A two-dimensional donor with Rashba coupling, in a Zeeman field

In effective atomic units, H = ½p² + 1.5(σ_xp_y − σ_yp_x) − 0.25σ_z − 1/r, with Pauli matrices σ. Enclose E, the lowest level with J_z = L_z + σ_z/2 = 1/2, in the 2D continuum.

Bounds, including intermediate ones, are rounded outwards (lower ones down, upper ones up), and each ε up to which W ≥ 0 is proved is rounded down. Gaps and percentages come from the printed numbers.

Without the attraction, H₀ has the lowest band ½p² − √((1.5p_y)² + (1.5p_x)² + 0.25²). At its minimum the spin makes an angle with the field whose cosine is 1/9, and the energy is E₀ = −1.5²/2 − 0.25²/4.5 = −41/36.

Absorbing the coupling into a matrix gauge field costs at most (2.25 + 2.25)/2, so the diamagnetic inequality gives E ≥ −2 − 2.25 − 0.25 = −4.5. Giving 0.285p² to the attraction puts its lowest level in this sector, n = 1/2, at −2/0.57. Then the band of H₀ − 0.285p² starts at −1.5²/0.86 − 0.43·0.25²/4.5 ≥ −2.623. Together, E ≥ −6.132. From above, the trial function e^(−λr) with n, m, spin = 1/2, 0, ↑ has ⟨H⟩ = 0.5λ² − 2λ − 0.25, and λ = 2 gives E ≤ −2.25.

To prove E ≥ ε, show that H − ε has no negative eigenvalue. For a share t of the kinetic energy, write H − ε = [t(p² + λ²)/2 − 1/r] + W. The bracket is diagonal in the Sturmians, which are Coulomb functions with the common exponent λ and ⟨1/r⟩ = 1. Its entries are tλn − 1, with n = radial nodes + |m| + ½, so only the first few are negative. If W ≥ 0, then W ≥ WP(PWP)⁻¹PW for any projector P (Aronszajn), and with P on a few Sturmians that leaves a finite matrix. For one function φ, with w = ⟨s, Wφ⟩ on each Sturmian s, the determinant changes sign, so that one negative eigenvalue is lifted, if ⟨φ, Wφ⟩ + Σw²/(tλn − 1) < 0. Sturmians left out of a table have w = 0.

Take t = 0.47, λ = 3 and ε = −4.27. Then the band of H₀ − 0.235p² starts at −1.5²/1.06 − 0.53·0.25²/4.5 ≥ −2.13001. That is at least ε + tλ²/2 = −2.155, so W ≥ 0. For the single Sturmian φ with n, m, spin = 1/2, 0, ↑,
  Wφ = [0.795/r − 0.23 + 1.5(σ_xp_y − σ_yp_x) − 0.25σ_z]φ.
The table has each operator's element between s and φ at λ = 1. By scaling, w is their sum with the weights −0.23/3 ≈ −0.076667, 1.5 and −0.25/3 ≈ −0.083333, plus 0.795 for s = φ.
s (n, m, spin) | overlap | σ_xp_y − σ_yp_x | σ_z | w | tλn − 1 | w²/(tλn − 1)
1/2, 0, ↑ | 1/2 | 0 | 1/2 | 0.71500 | −0.295 | −1.7330
3/2, 0, ↑ | −1/2 | 0 | −1/2 | 0.080000 | 1.115 | 0.00574
3/2, 1, ↓ | 0 | √2/2 | 0 | 1.0607 | 1.115 | 1.0090
The last column and ⟨φ, Wφ⟩ = 0.71500 add up to −0.0033 < 0. That lifts the bracket's only negative entry, so E ≥ −4.27.

A mixture φ = Σ c·s does better, at t = 0.43, λ = 3 and ε = −3.99. Then the band of H₀ − 0.215p² starts at −1.5²/1.14 − 0.57·0.25²/4.5 ≥ −1.98161. That covers ε + tλ²/2 = −2.055. With ⟨X⟩ for ⟨s, Xφ⟩ at λ = 3,
  w = ⟨s, Wφ⟩ = 1.71·n·c − 0.51⟨1⟩ + 1.5⟨σ_xp_y − σ_yp_x⟩ − 0.25⟨σ_z⟩.
s (n, m, spin) | c | ⟨1⟩ | ⟨σ_xp_y − σ_yp_x⟩ | ⟨σ_z⟩ | w | tλn − 1 | w²/(tλn − 1)
1/2, 0, ↑ | 20 | 3.500 | −4.243 | 3.500 | 8.076 | −0.355 | −183.7
3/2, 0, ↑ | −1 | −3.500 | 0 | −3.500 | 0.09500 | 0.935 | 0.0097
3/2, 1, ↓ | −6 | −3.0000 | 14.849 | 3.0000 | 7.664 | 0.935 | 62.82
5/2, 0, ↑ | −1 | −0.50000 | 4.2426 | −0.50000 | 2.469 | 2.225 | 2.740
5/2, 1, ↓ | 0 | 1.732 | −1.225 | −1.732 | −2.288 | 2.225 | 2.353
7/2, 0, ↑ | 0 | 0.5000 | 0 | 0.5000 | −0.3800 | 3.515 | 0.041
7/2, 1, ↓ | 0 | 0 | −1.732 | 0 | −2.598 | 3.515 | 1.920
Here Σ cw = 113.0 and the last column sums to −113.8. Their total is negative, so E ≥ −3.99.

Now P takes all Sturmians with n ≤ N. The upper bound is Rayleigh–Ritz's in the same shells, with its own λ, and both are checked in interval arithmetic.
N | functions | λ | t | lower | upper | gap/binding | seconds, given λ
1/2 | 1 | 2.9 | 0.49 | −4.28 | −2.2 | 0.74 | 0.009
3/2 | 3 | 2.8 | 0.47 | −3.988 | −3.84 | 0.053 | 0.009
5/2 | 5 | 2.8 | 0.467 | −3.9530 | −3.934 | 0.0068 | 0.01
9/2 | 9 | 2.8 | 0.466 | −3.948544 | −3.94835 | 6.9e-5 | 0.01
13/2 | 13 | 2.8 | 0.466 | −3.9484991 | −3.9484973 | 6.4e-7 | 0.01
λ and t are only roughly tuned in each row, so a row can do worse than an earlier bound. The binding energy obeys 2.8096084 ≤ E₀ − E ≤ 2.8096103, and relative gaps use its lower end. The earlier lower bounds fall short of the best upper one by 20% (diamagnetic inequality), 78% (shared kinetic energy), 11% (one-function projection) and 1.5% (mixture).

Perturbation theory from −2 adds −0.25 at first order, and −2.25 (|m| = 1) at second order. Its total, −4.500, is below the best lower bound by 20% of the binding energy.

At N = 9/2 and λ = 2.8, a small t leaves more Sturmians with tλn < 1, and a large t makes W ≥ 0 fail sooner:
t | 1/(tλ) | W ≥ 0 is proved up to ε = | lower
0.05 | 7.14 | −1.394 | none found
0.1 | 3.57 | −1.655 | −3.9513
0.3 | 1.19 | −2.793 | −3.94876
0.466 | 0.766 | −3.941 | −3.948544
0.73 | 0.489 | −7.033 | −7.04

The best Ritz function's moments (uncertified), with the first trial's in brackets, are ⟨1/r⟩ ≈ 4.51 (4.00), ⟨r⟩ ≈ 0.423 (0.500), ⟨σ_xp_y − σ_yp_x⟩ ≈ −2.09 (0) and ⟨σ_z⟩ ≈ 0.500 (1.00). The weights of abs(m) = 0 and 1 are 0.7500 and 0.2500.

Other levels, bounded the same way:
sector | level | lower | upper | level − E ≥ | ≤
J_z = −1/2 | 1 | −3.7276 | −3.7275 | 0.2208 | 0.2210
J_z = 3/2 | 1 | −1.9231 | −1.9230 | 2.0253 | 2.0255
J_z = −3/2 | 1 | −1.8834 | −1.8833 | 2.0650 | 2.0652

Varying the Zeeman field:
Zeeman field | E₀ | binding at least | at most
0 | −1.125 | 2.7053 | 2.7056
0.125 | −325/288 | 2.7590 | 2.7593
0.25 | −41/36 | 2.8096 | 2.8097
0.5 | −85/72 | 2.8993 | 2.8996
1 | −97/72 | 3.0309 | 3.0310